Zero-point isotope shift between ¹⁴N¹⁹F⁻ and ¹⁵N¹⁹F⁻

The ²Π state of ¹⁴N¹⁹F⁻, not rotating and with electron spin ignored, is modelled in cm⁻¹ on the whole line by

H = −6.77539 d²/dx² + V, V = 20030y² − 600y³ + 1900y⁴ − 400y⁵, y = 1 − e⁻ˣ < 1.

Here x = 1.8(r − 1.514) for a bond length r in Å, and the reduced mass 8.06134 u gives the kinetic coefficient K = 6.77539. V was fitted to CCSD(T)/def2-TZVPPD energies from 1.27 to 2.02 Å (rms error 4 cm⁻¹ about its unrounded minimum) and made to keep a single well outside that range; the rounded numbers define H.

For ¹⁵N¹⁹F⁻ (reduced mass 8.38208 u) V is the same and K = 6.51613. With E(K) the lowest eigenvalue, bound Δ = E(6.77539) − E(6.51613), and the rms spread of r in ¹⁴N¹⁹F⁻. All claims are about this model, not about experiment.

Bounds, including derived ones and any figure marked "at least", are rounded outwards (lower ones down, upper ones up). Percentages of Δ come from the printed bounds, and ⟨V⟩ is the printed upper bound less the kinetic energy.

Sturm's theorem gives V ≥ 20008(y − 0.00012)² − 0.12, a Morse curve, so at each K used below

E(K) ≥ 0.99988√(20008K) − K/4 − 0.12.

This is 366.329 for ¹⁴N¹⁹F⁻ and 359.282 for ¹⁵N¹⁹F⁻. The state exp(−px − be⁻ˣ) has kinetic energy Kp/2. For ¹⁴N¹⁹F⁻, p = 53.98 and b = 54.5 give 182.86778 and ⟨V⟩ ≈ 184.25312, so E ≤ 367.12090, with energy variance 3.699. For ¹⁵N¹⁹F⁻, p = 55.08 and b = 55.6 give 179.45422 and ⟨V⟩ ≈ 180.59833, so E ≤ 360.05255, with energy variance 3.320. From V ≥ 20000y² − 1, the next levels are at least 1088 and 1067.3. Temple's inequality subtracts 3.699/720.88 and 3.320/707.25, leaving the lower bounds 367.11576 and 360.04784.

Subtracting gives 6.2 ≤ Δ ≤ 7.9 with the Morse bound. But H is linear in K, so E(K) is concave, and the slope Δ/0.25926 lies between those of chords reaching a distance h further out on either side, to fictitious masses. Errors in E are then multiplied by 0.25926/h, while curvature costs more as h grows. With h = 1, the Morse formula gives E(7.77539) ≥ 392.312 and E(5.51613) ≥ 330.675, so

(392.312 − 367.1209)/1 ≤ Δ/0.25926 ≤ (360.05255 − 330.675)/1, or 6.5 ≤ Δ ≤ 7.7.

The table repeats this with three grades of bound on E, each also calculated at the fictitious masses. The last multiplies the trial state by a sextic in y (5 ms per mass), which gives [367.1194469, 367.1194471] and [360.0511695, 360.0511697] for the two real ones.

Δ from | Morse | Temple | Temple, 7 functions
subtraction | [6.2, 7.9] | [7.0632, 7.0731] | [7.0682772, 7.0682776]
h = 3 | [6.2, 8.3] | [6.3, 8.3] | [6.3, 8.3]
h = 1 | [6.5, 7.7] | [6.75, 7.44] | [6.75, 7.44]
h = 0.3 | [6.2, 7.9] | [6.91, 7.23] | [6.92, 7.23]
h = 0.07 | [4.0, 10.0] | [6.96, 7.18] | [6.98, 7.16]
h = 0.01 | [−14, 28] | [6.86, 7.28] | [6.99, 7.15]

With the Morse bound, chords at h = 1 narrow the width from 24% of Δ to 17%. With Temple's, subtraction (0.14% of Δ) beats the best chords (3.1%, at h = 0.07). With 7 functions, subtraction (5.7×10⁻⁶% of Δ) beats the best chords (2.3%, at h = 0.01). The table's best ends give 7.0682772 ≤ Δ ≤ 7.0682776 cm⁻¹. The harmonic rule √20030·(√6.77539 − √6.51613) = 7.1170 is too high by at least 0.048; less the Morse term 0.25926/4 it is 7.0522, too low by at least 0.016.

The slope dE/dK is ⟨−d²/dx²⟩. Chords to K = 6.77539 ± 0.007, with 11 functions, put it between 26.991 and 27.0052, so Heisenberg's inequality gives Var x ≥ 1/(4·27.0052). In the other direction, the sum rule Σₙ(Eₙ − E₀)|x₀ₙ|² = 6.77539 gives Var x ≤ 6.77539/(E₁ − E₀). From V ≥ 20100(y − 0.0005)² − 3, E₂ ≥ 1798, and Lehmann's method with 10 functions proves E₁ − E₀ ≥ 724.484. Dividing by the scale 1.8 Å⁻¹, the rms spread of r in ¹⁴N¹⁹F⁻ lies in [5.345, 5.373] pm. A grid solution has 5.359 pm, with 0.99% of the sum rule beyond n = 1 (both uncertified). The harmonic value 5.3275 pm is too low by at least 0.017 pm.

Gaps and ratios use the printed bounds unless stated. Intermediate decimals and uncertified values are each rounded from full precision, but the Morse term is subtracted from the harmonic rule as printed.